Charge transfer with four strictly correlated electrons on 9 sites of a simple cubic lattice

A finite lattice model has four electrons, at most one per site. The sites are A (0,0,0), B (1,0,0), C (0,0,1), D (3,0,0), E (3,1,0), F (4,1,0), G (5,1,0), H (4,2,0), J (3,0,1). The softened Coulomb pair energy 200/√(r² + 1) is rounded to w = 141, 115, 100, 89, 82, 76, 63, 60, 58, 53, 47, 46, 44, 43, 38, 38 at squared distances r² = 1, 2, 3, 4, 5, 6, 9, 10, 11, 13, 17, 18, 20, 21, 26, 27. For 0 ≤ x ≤ 0.8 the mean occupations are ρ = A 0.2, B 0.2 + x, C 0.1 + x, D 0.6, E 1 − x, F 0.5, G 0.2, H 0.3, J 0.9 − x. A plan is a mixture of configurations (lists of occupied sites) with these means, and V(x) is the least mean repulsion of any plan.

The pair energies are
    B   C  D   E   F   G   H   J
A 141 141 63  60  47  38  44  60
B     115 89  82  60  47  53  82
C         60  58  46  38  43  63
D            141 115  82  82 141
E                141  89 115 115
F                    141 141 100
G                        115  76
H                             76

Lower bounds. For a potential u on the sites, let c be the least of repulsion minus summed u over the 126 configurations. Averaging over a plan gives V(x) ≥ c + Σ u_i ρ_i(x), a line of slope u_B + u_C − u_E − u_J. Each u below is optimal at the stated x, and a configuration that attains c is in brackets.
1. At x = 0, u = (1, 58, 0, 215, 212, 197, 104, 130, 176) has c = 526 − 589 = −63 (ADFJ) and Σuρ = 669.5 − 330x, so V ≥ 606.5 − 330x.
2. At x = 0.8, u = (122, 135, 94, 57, 74, 73, 0, 30, 34) has c = 550 − 424 = 126 (ABCF) and Σuρ = 245.1 + 121x, so V ≥ 371.1 + 121x.
3. Lines 1 and 2 cross at x ≈ 0.52, where u = (0, 53, 0, 93, 110, 98, 23, 55, 64) has c = 438 − 197 = 241 (AEGJ) and Σuρ = 304.1 − 121x, so V ≥ 545.1 − 121x.
4. Lines 1 and 3 cross at x ≈ 0.29, where u = (1, 58, 0, 135, 132, 115, 24, 55, 98) has c = 526 − 349 = 177 (ADFJ) and Σuρ = 391.8 − 172x, so V ≥ 568.8 − 172x.
5. Lines 2 and 3 cross at x ≈ 0.72, where u = (40, 53, 16, 57, 74, 73, 0, 30, 38) has c = 490 − 204 = 286 (ABFJ) and Σuρ = 208.1 − 43x, so V ≥ 494.1 − 43x.
6. Lines 1 and 4 cross at x ≈ 0.24, where u = (1, 58, 0, 208, 205, 188, 97, 128, 171) has c = 526 − 568 = −42 (ADFJ) and Σuρ = 647.3 − 318x, so V ≥ 605.3 − 318x.
7. Lines 3 and 4 cross at x ≈ 0.46, where u = (1, 54, 0, 117, 121, 108, 23, 55, 87) has c = 466 − 260 = 206 (ADHJ) and Σuρ = 355.6 − 154x, so V ≥ 561.6 − 154x.
8. Lines 3 and 5 cross at x ≈ 0.65, where u = (24, 77, 0, 81, 98, 89, 16, 46, 62) has c = 490 − 252 = 238 (ABFJ) and Σuρ = 284.1 − 83x, so V ≥ 522.1 − 83x.
9. Lines 4 and 7 cross at x = 0.4, where u = (1, 58, 0, 129, 129, 112, 23, 55, 95) has c = 466 − 280 = 186 (ADHJ) and Σuρ = 380.8 − 166x, so V ≥ 566.8 − 166x.
10. Lines 3 and 8 cross at x ≈ 0.61, where u = (24, 77, 0, 83, 100, 89, 14, 46, 64) has c = 490 − 254 = 236 (ABFJ) and Σuρ = 288.7 − 87x, so V ≥ 524.7 − 87x.
11. Lines 4 and 9 cross at x ≈ 0.33, where u = (1, 58, 0, 131, 130, 113, 24, 55, 96) has c = 466 − 283 = 183 (ADHJ) and Σuρ = 384.6 − 168x, so V ≥ 567.6 − 168x.

Upper bounds. At both ends, and wherever the highest line changes, a plan attains it:
x = 0: 0.3 DEHJ + 0.2 AEFJ + 0.2 BEFJ + 0.2 DEGJ + 0.1 CDEF costs 0.3·670 + 0.2·523 + 0.2·580 + 0.2·644 + 0.1·561 = 606.5.
Lines 1 and 6, x = 1.2/12 = 0.1: 0.3 BEFJ + 0.3 DEHJ + 0.2 CDEG + 0.1 ADFJ + 0.1 AEFJ costs 0.3·580 + 0.3·670 + 0.2·468 + 0.1·526 + 0.1·523 = 573.5.
Lines 6 and 4, x = 36.5/146 = 0.25: 0.3 BEFJ + 0.2 CDEG + 0.15 BDHJ + 0.15 CDEH + 0.1 ADFJ + 0.1 AEFJ costs 0.3·580 + 0.2·468 + 0.15·523 + 0.15·499 + 0.1·526 + 0.1·523 = 525.8.
Lines 4 and 11, x = 1.2/4 = 0.3: 0.2 AEFJ + 0.2 BDHJ + 0.2 BEFJ + 0.2 CDEG + 0.1 BCDF + 0.1 CDEH costs 0.2·523 + 0.2·523 + 0.2·580 + 0.2·468 + 0.1·485 + 0.1·499 = 517.2.
Lines 11 and 9, x = 0.8/2 = 0.4: 0.3 BCDF + 0.2 AEFJ + 0.2 BEGJ + 0.2 CDEH + 0.1 BDHJ costs 0.3·485 + 0.2·523 + 0.2·491 + 0.2·499 + 0.1·523 = 500.4.
Lines 9 and 7, x = 5.2/12 = 13/30: 11/30 BCDF + 0.2 BEGJ + 1/6 CDEH + 2/15 AEFJ + 1/15 ADHJ + 1/15 BEHJ costs (11/30)·485 + 0.2·491 + (1/6)·499 + (2/15)·523 + (1/15)·466 + (1/15)·523 = 7423/15.
Lines 7 and 3, x = 16.5/33 = 0.5: 0.5 BCDF + 0.2 AEGJ + 0.2 BEHJ + 0.1 CDEH costs 0.5·485 + 0.2·438 + 0.2·523 + 0.1·499 = 484.6.
Lines 3 and 10, x = 20.4/34 = 0.6: 0.4 BCDF + 0.2 AEGJ + 0.2 BCDH + 0.1 BCEF + 0.1 BEHJ costs 0.4·485 + 0.2·438 + 0.2·442 + 0.1·502 + 0.1·523 = 472.5.
Lines 10 and 8, x = 2.6/4 = 0.65: 0.3 BCDF + 0.3 BCDH + 0.15 AEGJ + 0.15 BCEF + 0.05 ABFJ + 0.05 BEGJ costs 0.3·485 + 0.3·442 + 0.15·438 + 0.15·502 + 0.05·490 + 0.05·491 = 468.15.
Lines 8 and 5, x = 28/40 = 0.7: 0.3 BCDF + 0.3 BCDH + 0.1 ABFJ + 0.1 AEGJ + 0.1 BCEF + 0.1 BCEG costs 0.3·485 + 0.3·442 + 0.1·490 + 0.1·438 + 0.1·502 + 0.1·429 = 464.
Lines 5 and 2, x = 123/164 = 0.75: 0.3 BCDH + 0.25 BCDF + 0.2 BCEG + 0.15 ABFJ + 0.05 ACDF + 0.05 BCEF costs 0.3·442 + 0.25·485 + 0.2·429 + 0.15·490 + 0.05·472 + 0.05·502 = 461.85.
x = 0.8: 0.3 BCDF + 0.3 BCDH + 0.2 BCEG + 0.1 ABCF + 0.1 ABFJ costs 0.3·485 + 0.3·442 + 0.2·429 + 0.1·550 + 0.1·490 = 467.9.
Mixing neighbouring plans attains it in between, so V is exact throughout. Its greatest sag below its end-to-end chord is 37.39, and relative to that the largest gap was 128% with 2 lines, 23% with 3, 14% with 4, 4.9% with 5 to 7, 1.1% with 8, 0.48% with 9 and 0.36% with 10.

At a kink two potentials are optimal, so their difference stops a combination of counts n from fluctuating:
x | slope | in every optimal plan
0.1 | −330 → −318 | 7n(ABC) + 5n(H) + 2n(J) − 2n(F) = 7, and also n(GJ) = 1
0.25 | −318 → −172 | n(ABC) = 1
0.3 | −172 → −168 | 2n(D) + n(EFJ) = 3
0.4 | −168 → −166 | n(ABCH) − n(D) = 1
13/30 | −166 → −154 | 3n(D) + 2n(EJ) + n(BF) = 5
0.5 | −154 → −121 | 24n(D) + 23n(J) + 11n(E) + 10n(F) + n(AB) = 35, and also n(DJ) = 1
0.6 | −121 → −87 | 33n(AB) + 9n(CJ) − n(DE) = 41, and also n(AB) = 1
0.65 | −87 → −83 | n(G) − n(DEJ) = −1
0.7 | −83 → −43 | 5n(AC) + n(FGH) = 6
0.75 | −43 → 121 | 41n(AB) + 39n(C) − 2n(J) = 80, and also n(ABC) = 2
For any bias b between −43 and 121, V(x) − bx is least at x = 0.75.